Free energy of the Ising antiferromagnet on the king's-move lattice

The infinite king's-move lattice has a site at each integer (x,y). Bonds join sites that differ by (1,0), (0,1), (1,−1) or (1,1). Each site has a spin + or −, and δᵢⱼ is 1 for equal spins and 0 otherwise. The Boltzmann weight has a factor (3/4)^δᵢⱼ for each bond. Up to a shift of the energy's zero, that is H = −ΣJσᵢσⱼ with βJ = −0.144. Bound κ = lim Z^(1/N), where Z sums these weights on a rectangle of N sites with free boundaries. The free energy per site is −kT ln κ.

Bounds are rounded outwards (lower ones down, upper ones up), and the gaps between them come from the printed numbers.

Let λₙ and μₙ be the growth factors of Z per row on an open strip and on a cylinder, with rows of n sites. Building Z column by column instead uses a matrix S that is symmetric, because the weights are mirror symmetric. Rayleigh's principle for S, with half of a strip as trial vector, gives κ^(n−m) ≥ λₙ/λₘ for odd m < n, and tr Sⁿ gives κⁿ ≤ μₙ for even n (Calkin–Wilf).

Each growth factor is the top eigenvalue of a transfer matrix T. Rows equivalent under spatial symmetry or exchanging + with − form one class. Entry (i, j) sums the weights of all rows of class j that can follow one of class i.

Strip of 1, on + alone: λ₁ = 7/4.
Strip of 2, on ++, +−: 1024T = [1011 1152; 864 1152], so λ₂ = (2163 + 21√9073)/2048 ≈ 2.0329.
Cylinder of 2, joined both ways round, on ++, +−: 65536T = [43425 55296; 31104 57600] has the characteristic factor x² − 101025x + 781353216, so μ₂ ≈ 1.4127.
Strip of 3, on +++, ++−, +−+: 262144T = [167139 314496 193536; 117936 302400 193536; 108864 290304 193536] maps (31, 28, 27) to (19212669, 17348688, 16728768), so 16728768/27 ≤ 262144λ₃ ≤ 19212669/31. Numerically, λ₃ ≈ 2.3637.

Each eigenvalue lies between a Rayleigh quotient and the largest ratio (Tv)ᵢ/vᵢ of a positive vector (Collatz–Wielandt), and what follows uses those enclosures unrounded, or the exact values. The table skips some odd n, takes the best m, and gives the least gap so far in ln κ over the estimated entropy, Δ ≈ 0.666 per site.
n | m | κ ≥ | κ ≤ | gap/Δ | time
2 | 1 | 1.1616 | 1.1886 | 3.5% | <0.01 s
3 | 1 | 1.1621 | – | 3.4% | <0.01 s
4 | 3 | 1.1628 | 1.1639 | 0.14% | <0.01 s
5 | 3 | 1.1628 | – | 0.14% | <0.01 s
6 | 5 | 1.162840 | 1.162908 | 0.0088% | <0.01 s
8 | 7 | 1.1628402 | 1.1628455 | 0.00068% | <0.01 s
10 | 9 | 1.16284025 | 1.16284071 | 5.9×10⁻⁵% | 0.01 s
12 | 11 | 1.162840259 | 1.162840300 | 5.3×10⁻⁶% | 0.04 s
13 | 11 | 1.1628402594 | – | 5.2×10⁻⁶% | 0.03 s
14 | 13 | 1.1628402594 | 1.1628402633 | 5.0×10⁻⁷% | 0.2 s

Parity matters here: μ₃^(1/3) = 1.1587 is below κ.

Altogether 0.1508655119 ≤ ln κ ≤ 0.1508655153. With all weights raised to the powers 1 ∓ 0.0002, μ₁₄ gives κ ≤ 1.1629600126 and κ ≤ 1.1627205284. As ln κ is convex in that power, chords to κ ≥ 1.1628402594 bound its slope, the mean log weight per site: −0.514891 ≤ ⟨ln w⟩ ≤ −0.514847. So the entropy has 0.665712 ≤ ln κ − ⟨ln w⟩ ≤ 0.665757.